A renormalized lower bound for a spin-½ chain with YIY, XZ and ZX terms

Each site n ∈ ℤ has a spin ½, with Pauli matrices Xₙ, Yₙ, Zₙ, and

H = Σₙ [−YₙYₙ₊₂ − XₙZₙ₊₁ − ZₙXₙ₊₁].

Bound the ground-state energy per site, e, by consistent marginals that a matrix-product tensor compresses.

Bounds are rounded outwards (lower ones down, upper ones up). Gaps come from the printed numbers.

Take the matrix-product state with A(↑) = [[−3, 5], [−5, −1]] and A(↓) = [[8, 2], [−2, 2]]. On the entries 11, 12, 22 of a symmetric M, its transfer map M → ΣAMAᵀ is [[73, 2, 29], [−1, −10, −1], [29, 2, 5]], with leading eigenvalue 83.65. Contracting with the left and right fixed points [[0.731, 0.011], [0.011, 0.269]] and [[0.731, −0.011], [−0.011, 0.269]] (shown rounded) gives ⟨YₙYₙ₊₂⟩ = 0.36681, ⟨XₙZₙ₊₁⟩ = 0.50608 and ⟨ZₙXₙ₊₁⟩ = 0.50608, so e ≤ −1.3789. Bond dimension χ = 48 gives e ≤ −1.4875. The best product state found has −1.0000, which puts the correlation energy at about 0.4875. Gaps to −1.4875, in brackets below, are fractions of that.

Minimizing the energy over density matrices of a window whose left and right marginals agree gives e ≥ −1.733 on 3 sites (50%), −1.733 on 4 (50%), −1.587 on 5 (20%), −1.587 on 6 (20%) and −1.539 on 7 (11%), the last in 2 s.

Beyond six sites, keep only ω = (1⊗W⊗1)ρ(1⊗W⊗1)ᵀ, of side 4χ², where W sends the inner spins to the product of their matrices: ↑↑ → [[−16, −20], [20, −24]], ↑↓ → [[−34, 4], [−38, −12]], ↓↑ → [[−34, 38], [−4, −12]], ↓↓ → [[60, 20], [−20, 0]], and so on. If R and L multiply in one more spin's matrix on the right and on the left, the next length's ω′ ⪰ 0 has tr_right ω′ = (1⊗R)ω(1⊗R)ᵀ and tr_left ω′ = (L⊗1)ω(L⊗1)ᵀ. The true state meets all these conditions whatever the tensor, so each entry below is a lower bound on e. A column ends when it stalls, closes the gap or reaches a preset length.

sites | side of ρ | the tensor above | a χ = 3 tensor with energy −1.424 | a χ = 4 tensor with energy −1.467
8 | 256 | −1.539 (11%), 0.2 s | −1.539 (11%), 0.5 s | −1.539 (11%), 3 s
12 | 4096 | −1.525 (7.7%), 0.3 s | −1.511 (4.8%), 1 s | −1.508 (4.2%), 13 s
16 | 65536 | −1.523 (7.3%), 0.4 s | −1.505 (3.6%), 2 s | −1.499 (2.4%), 21 s
24 | 2²⁴ | −1.522 (7.1%), 0.6 s | −1.501 (2.8%), 3 s | −1.4930 (1.1%), 46 s
32 | 2³² | −1.522 (7.1%), 0.9 s | −1.501 (2.8%), 5 s | not run

Compression leaves a gap of 0.0055 at best in this table, 9.4 times smaller than the 0.0515 of seven full sites. A random χ = 2 tensor gives −1.566 (16%) on 12 sites. Altogether −1.4930 ≤ e ≤ −1.4875. The lower bound comes from the table's entry for 24 sites and χ = 4, and the upper from the state with χ = 48, by separate certificates that are not printed.

uncertified mean | optimum on 24 sites, χ = 4 | a trial state of large χ
YₙYₙ₊₂ | 0.5295 | 0.5440
XₙZₙ₊₁ | 0.4817 | 0.4717
ZₙXₙ₊₁ | 0.4817 | 0.4717